Density-matrix bounds for cyanamide (H₂NCN) as the C–N1 bond stretches, (6e, 6o)

The model geometry is Cs, with these bond lengths in Å: C–N1 1.33; C–N2 1.16; N1–H1, N1–H2 1.01. Angles: N1–C–N2 180°, H1–N1–C 118°, H1–N1–H2 116°. From there C–N1 is set to r = 1.33, 1.6, 1.9, 2.3, 2.7 and 3.3 Å, the pieces moving rigidly. At each point H is the Coulomb Hamiltonian of 6 electrons in the 6 natural orbitals of a ¹A′ CASSCF/cc-pVDZ solution, with 8 inner orbitals (7 a′, 1 a″) kept full. This finite model is defined by its integrals in double precision, and its lower bounds say nothing about the continuum.

Orbitals at 1.33 Å (Cs labels; main atomic weights):
1 (a′): σ(C–N1); N1 2p 47%, C 2p 22%, C 2s 21%
2 (a′): π(C–N2); N2 2p 59%, C 2p 38%
3 (a″): π(C–N2); N2 2p 52%, C 2p 48%
4 (a″): π*(C–N2); C 2p 49%, N2 2p 48%
5 (a′): π*(C–N2); C 2p 52%, N2 2p 40%
6 (a′): σ*(C–N1); C 2s 33%, N1 2p 28%, C 2p 20%

E(r) is H's lowest singlet eigenvalue, in millihartree (mEh) from −147.921 hartree. The correlation energy will mean its depth below the restricted Hartree–Fock solution of H that is reached from Φ, the closed-shell determinant of these orbitals with most weight in that state. How do the lower bounds hold up along this path, and do MP2 or coupled cluster fall below them?

Energy bounds are rounded outwards (lower ones down, upper ones up), and MP2, CCSD and CCSD(T) energies towards E. The bounds' gaps, and the percentages that follow, come from the printed numbers.

⟨H⟩ is linear in the one- and two-electron density matrices (the moments), so its minimum under conditions that every state obeys is a lower bound, here certified in interval arithmetic. The minimizing moments are called the optimum. With annihilators a, occupations n = a†a and their total N, ⟨B†B⟩ ≥ 0 for any linear combination B of monomials aa (D), a†a† (Q) or a†a (G). For aaa (T1) or a†aa (T2), the three-electron terms cancel in ⟨B†B + BB†⟩ ≥ 0. The moments are spin-invariant, and obey the sum rules ⟨X(N − 6)⟩ = ⟨XS_z⟩ = 0 for X = 1 or a†a.

Full CI gives the trial state Ψ (¹A′), which is numerically exact, so the gaps below are the lower bounds' own slack.
r | natural occupations | weight of Φ | correlation energy | E ≤
1.33 Å | 1.99 1.94 1.94 0.06 0.06 0.01 | 0.94 | 95.1 | −95.528
1.6 Å | 1.96 1.94 1.93 0.07 0.06 0.04 | 0.92 | 111 | −65.052
1.9 Å | 1.93 1.93 1.90 0.10 0.07 0.07 | 0.89 | 132 | −0.689
2.3 Å | 1.92 1.92 1.63 0.37 0.08 0.08 | 0.75 | 181 | 54.559
2.7 Å | 1.92 1.92 1.26 0.74 0.08 0.08 | 0.57 | 252 | 65.381
3.3 Å | 1.92 1.92 1.08 0.92 0.08 0.08 | 0.49 | 302 | 67.863

Lower bounds, with each gap as a share of the correlation energy:
r | DQ | DQG | DQG+T1 | DQG+T1+T2
1.33 Å | −337 (254%) | −101.69 (6.5%) | −97.71 (2.3%) | −96.251 (0.76%)
1.6 Å | −365 (270%) | −73.22 (7.4%) | −67.81 (2.5%) | −65.903 (0.77%)
1.9 Å | −364 (275%) | −10.95 (7.8%) | −4.07 (2.6%) | −1.672 (0.74%)
2.3 Å | −353 (225%) | 41.09 (7.4%) | 50.90 (2.0%) | 53.395 (0.64%)
2.7 Å | −380 (177%) | 50.92 (5.7%) | 61.90 (1.4%) | 64.009 (0.54%)
3.3 Å | −396 (154%) | 53.29 (4.8%) | 64.54 (1.1%) | 66.439 (0.47%)
mean seconds | 0.05 | 0.09 | 0.2 | 0.6

Next is the DQG optimum, uncertified. An eigenvalue is the least value of a condition's mean square over B with coefficients of norm 1 (– if above −10⁻⁵).
r | DQG gap | largest difference from Ψ's occupations | T1 eigenvalue | T2 eigenvalue | gap closed by T1
1.33 Å | 6.162 | 0.0063 | −0.0036 | −0.0050 | 65%
1.6 Å | 8.168 | 0.0081 | −0.0060 | −0.0085 | 66%
1.9 Å | 10.261 | 0.011 | −0.010 | −0.015 | 67%
2.3 Å | 13.469 | 0.023 | −0.018 | −0.027 | 73%
2.7 Å | 14.461 | 0.028 | −0.021 | −0.034 | 76%
3.3 Å | 14.573 | 0.031 | −0.021 | −0.034 | 77%

At 1.33 Å, Ψ has the leading weights |222000⟩ 0.936, |211110⟩ 0.022, |220200⟩ 0.018 (digits are occupations of that point's natural orbitals, in order). The DQG optimum violates T1, for example on orbitals 1 [σ(C–N1)], 5 [π*(C–N2)] and 6 [σ*(C–N1)]. For B = a₆↑a₅↓a₁↑ (braces are anticommutators), {B†, B} = n₁↑n₅↓n₆↑ + (1−n₁↑)(1−n₅↓)(1−n₆↑) = 1 − n₁↑ − n₅↓ − n₆↑ + n₁↑n₅↓ + n₁↑n₆↑ + n₅↓n₆↑ has the mean 0.0009 in Ψ, but −0.0015 in that optimum. Alone, this inequality gives E ≥ −101.59, closing 1.6% of the gap.

That optimum also violates T2, for example on orbitals 1 [σ(C–N1)], 2 [π(C–N2)] and 6 [σ*(C–N1)]. For B = a†₂↓a₆↓a₁↑, {B†, B} = n₁↑(1−n₂↓)n₆↓ + (1−n₁↑)n₂↓(1−n₆↓) = n₂↓ − n₁↑n₂↓ + n₁↑n₆↓ − n₂↓n₆↓ has the mean 0.0005 in Ψ, but −0.0013 in that optimum. Alone, this inequality gives E ≥ −101.62, closing 1.1% of the gap.

At 3.3 Å, where the DQG gap is largest in mEh, Ψ has the leading weights |222000⟩ 0.492, |220200⟩ 0.415, |211110⟩ 0.014. The DQG optimum violates T1, for example on orbitals 2 [π(C–N2)], 3 [σ(C–N1)], 4 [σ*(C–N1)] and 5 [π*(C–N2)]. Take B₁ = a₄↓a₄↑a₂↑ and B₂ = a₅↓a₄↑a₃↑.
rounded mean of | Ψ | DQG
{B₁†, B₁} = n₂↑n₄↑n₄↓ + (1−n₂↑)(1−n₄↑)(1−n₄↓) = 1 − n₂↑ − n₄↑ − n₄↓ + n₂↑n₄↑ + n₂↑n₄↓ + n₄↑n₄↓ | 0.448 | 0.452
{B₂†, B₂} = n₃↑n₄↑n₅↓ + (1−n₃↑)(1−n₄↑)(1−n₅↓) | 0.014 | −0.001
{B₁†, B₂} = [n₄↑ + (1−n₄↑)]a†₂↑a†₄↓a₅↓a₃↑ = a†₂↑a†₄↓a₅↓a₃↑ | 0.054 | 0.067
The last column's −0.001 for B₂ is already impossible, and the cross term makes it worse. For B = B₁ − 5B₂, ⟨B†B + BB†⟩ = 0.452 − 25×0.001 − 10×0.067 = −0.243, against 0.258 in Ψ. Alone, this 2×2 block gives E ≥ 54.21, closing 6.3% of the gap.

That optimum also violates T2, for example on orbitals 1, 2 [π(C–N2)], 3 [σ(C–N1)], 4 [σ*(C–N1)] and 5, 6 [π*(C–N2)]. Take B₁ = a†₁↓a₆↑a₃↑, B₂ = a†₂↓a₅↑a₃↑ and B₃ = a†₃↓a₄↑a₃↑.
rounded mean of | Ψ | DQG
{B₁†, B₁} = (1−n₁↓)n₃↑n₆↑ + n₁↓(1−n₃↑)(1−n₆↑) = n₁↓ − n₁↓n₃↑ − n₁↓n₆↑ + n₃↑n₆↑ | 0.444 | 0.434
{B₂†, B₂} = (1−n₂↓)n₃↑n₅↑ + n₂↓(1−n₃↑)(1−n₅↑) | 0.444 | 0.434
{B₃†, B₃} = n₃↑(1−n₃↓)n₄↑ + (1−n₃↑)n₃↓(1−n₄↑) | 0.019 | 0.008
{B₁†, B₂} = −[n₃↑ + (1−n₃↑)]a†₂↓a†₆↑a₅↑a₁↓ = −a†₂↓a†₆↑a₅↑a₁↓ | −0.014 | −0.020
{B₁†, B₃} = −[n₃↑ + (1−n₃↑)]a†₃↓a†₆↑a₄↑a₁↓ = −a†₃↓a†₆↑a₄↑a₁↓ | 0.054 | 0.067
{B₂†, B₃} = −[n₃↑ + (1−n₃↑)]a†₃↓a†₅↑a₄↑a₂↓ = −a†₃↓a†₅↑a₄↑a₂↓ | −0.054 | −0.067
For B = B₁ − B₂ − 5B₃, the last column gives ⟨B†B + BB†⟩ = 0.434 + 0.434 + 25×0.008 + 2×0.020 − 10×0.067 − 10×0.067 = −0.232, against 0.311 in Ψ. Alone, this 3×3 block gives E ≥ 53.50, closing 1.4% of the gap.

MP2, CCSD (iterated from the CISD amplitudes) and CCSD(T) are floating-point values for the same H, on the restricted Hartree–Fock solution that Φ relaxes to. A value below a lower bound is marked with the first rung that shows it. A ? means that the printed bounds do not decide. Unmarked values lie above E.
r | HOMO–LUMO gap (hartree) | MP2 | CCSD | CCSD(T)
1.33 Å | 0.80 | −78.2 | −94.63 | −94.77
1.6 Å | 0.80 | −42.6 | −64.03 | −64.18
1.9 Å | 0.62 | 31.6 | 0.34 | 0.15
2.3 Å | 0.43 | 116.2 | 54.96 | 54.516 ?
2.7 Å | 0.28 | 160.8 | 64.12 ? | 62.2 < DQG+T1+T2
3.3 Å | 0.20 | 159.0 | 65.4 < DQG+T1+T2 | 59.6 < DQG+T1
CCSD(T) is below this H's exact energy at 2.7 Å and 3.3 Å, at 3.3 Å by at least 66.439 − 59.6 = 6.839 mEh (2.3% of the correlation energy). CCSD is below this H's exact energy at 3.3 Å, by at least 66.439 − 65.4 = 1.039 mEh (0.34% of the correlation energy).

One point's lower bound and another's upper bound enclose E(3.3 Å) − E(1.33 Å), which the trial energies put at 163.391.
conditions | at least | at most | width over that
DQG | 53.29 − (−95.528) = 148.818 | 67.863 − (−101.69) = 169.553 | 13%
DQG+T1 | 64.54 − (−95.528) = 160.068 | 67.863 − (−97.71) = 165.573 | 3.4%
DQG+T1+T2 | 66.439 − (−95.528) = 161.967 | 67.863 − (−96.251) = 164.114 | 1.3%
DQG proves that 1.33 Å is the lowest of these points in this orbital space, whereas DQ cannot rule out 1.6 Å, 1.9 Å, 2.3 Å, 2.7 Å or 3.3 Å.